17 + 3 unequal charges on the sphere S² with the Coulomb repulsion 1/r

20 classical particles lie on the unit sphere in ℝ³: 17 of kind A with charge q = 1 and 3 of kind B with charge q = 4. A pair at chord distance r has the energy qq′ times 1/r. Enclose the lowest total energy E₀.

Bounds are rounded outwards (lower ones down, upper ones up). Unless stated otherwise, gaps come from the printed bounds.

With t = x·y = 1 − r²/2, two unit charges have f(t) = 1/(2 − 2t)^(1/2). The zonal polynomials of S² are P₁ = t, P₂ = (3t² − 1)/2, P₃ = (5t³ − 3t)/2, P₄ = (35t⁴ − 30t² + 3)/8, … By the addition theorem, Σ_ij z_i z_j P_k(t_ij) ≥ 0 for any weights z.

First take z = q. Then any h = Σ c_k P_k ≤ f with c₁, c₂, … ≥ 0 gives E₀ ≥ [841c₀ − 65h(1)]/2, as Σq = 29 and Σq² = 65. That is the Delsarte–Yudin problem for M = 841/65 ≈ 12.938 equal particles. If their low multipoles vanished, a particle's partners would have Σ t^j = M⟨t^j⟩ − 1, with the uniform average ⟨t^j⟩, that is −1, 3.3128, −1, 1.5877, −1, 0.8484, … The best h of degree m touches f at the nodes t of their Gauss or Radau rule, with weights w, and proves 32.5 Σ w f. The table uses the unrounded t and w.
m | t (w) | f(t) | lower bound
1 | −0.084 (11.94) | 0.6792 | 263.5
2 | −1 (2.91), 0.211 (9.03) | 0.5000, 0.7963 | 280.9
3 | −0.633 (5.65), 0.409 (6.29) | 0.5534, 0.9198 | 289.62
4 | −1 (1.15), −0.421 (5.56), 0.475 (5.23) | 0.5000, 0.5932, 0.9760 | 291.79
5 | −0.902 (1.86), −0.347 (5.07), 0.487 (5.01) | 0.5127, 0.6093, 0.9873 | 292.06

A single h touches f at the same t for all pairs, whatever their charges. Instead give pairs of the kinds a and b their own h_ab = c_ab + Σ G_k[a, b] P_k ≤ f. If the matrices G_k are positive semidefinite, each multipole term T_k = ½ Σ_ij q_i q_j G_k[a_i, a_j] P_k(t_ij) is nonnegative, and E is a constant plus Σ_pairs qq′(f − h_ab) + Σ T_k. A certificate of degree 4, checked in interval arithmetic, is
h_AA = 0.85171 + 0.6055 P₁ + 0.3897 P₂ + 0.2241 P₃ + 0.0881 P₄
h_AB = 0.82859 + 0.516 P₁ + 0.2708 P₂ + 0.1107 P₃ + 0.0273 P₄
h_BB = 0.79779 + 0.4398 P₁ + 0.1882 P₂ + 0.0547 P₃ + 0.0085 P₄
The G_k pass an exact positivity test, with determinants 4.3×10⁻⁵, 8.9×10⁻⁶, 3.8×10⁻⁶, 3.6×10⁻⁶. The constant is qq′c_ab for each pair, less ½q² Σ_k G_k[a, a] for each particle:
E₀ ≥ 136 × 0.85171 + 204 × 0.82859 + 48 × 0.79779 − 8.5 × 1.3074 − 24 × 0.6912 = 295.45714.

Semidefinite programs give the best certificates. The middle columns are the dual optimum's nearest shell with at least 0.05 partners, as t (partners), and are uncertified.
degree | A around A | A around B | B around B | lower bound | seconds
1 | 0.006 (16) | −0.107 (17) | −0.233 (2) | 264.1 | 0.09
2 | 0.334 (12.76) | 0.172 (11.68) | −0.024 (2) | 282.1 | 0.1
4 | 0.659 (6.37) | 0.389 (8.48) | 0.079 (1.14) | 295.47 | 0.2
5 | 0.713 (4.92) | 0.418 (8.64) | 0.009 (0.91) | 297.14 | 0.3
7 | 0.74 (3.81) | 0.492 (7.44) | −0.446 (1.77) | 298.257 | 0.4
12 | 0.742 (3.75) | 0.498 (7.25) | −0.455 (1.5) | 298.307 | 0.6
20 | 0.742 (3.74) | 0.498 (7.21) | −0.495 (1.93) | 298.311 | 1.2

The best of 800 numerical descents (point group Cs) has its nearest pairs in these ranges (up to four in a row).
pairs | t (partners) | energy of all such pairs
A around A | 0.79 to 0.64 (3.65), 0.46 (0.12), 0.36 to 0.09 (4), −0.03 (0.24) | 111.800
A around B | 0.55 to 0.39 (7.67), 0.02 to −0.15 (4.33), −0.22 (0.67), −0.49 (0.33) | 158.727
B around B | −0.48 (2) | 27.912
So 298.311 ≤ E₀ ≤ 298.439. Relative to the correlation energy (the 89.56 saved over random positions), the gap is 7.1% with a single h of degree 5, and with matrices 38% at degree 1, 18% at 2, 3.3% at 4, 1.5% at 5, 0.20% at 7, 0.15% at 12 and 0.14% at 20.

From unrounded values, the last gap comes from f − h on AA pairs (32%), f − h on AB pairs (14%), T₆ (12%), T₇ (9%) and other terms, each no larger (33% in all). In the degree-20 certificate, the top eigenvectors of G₁, G₂, …, times the charges, weight a B 3.22, 2.49, 1.66, 0.77, −0.12, −0.94, −1.64 times as much as an A, against the charge ratio 4.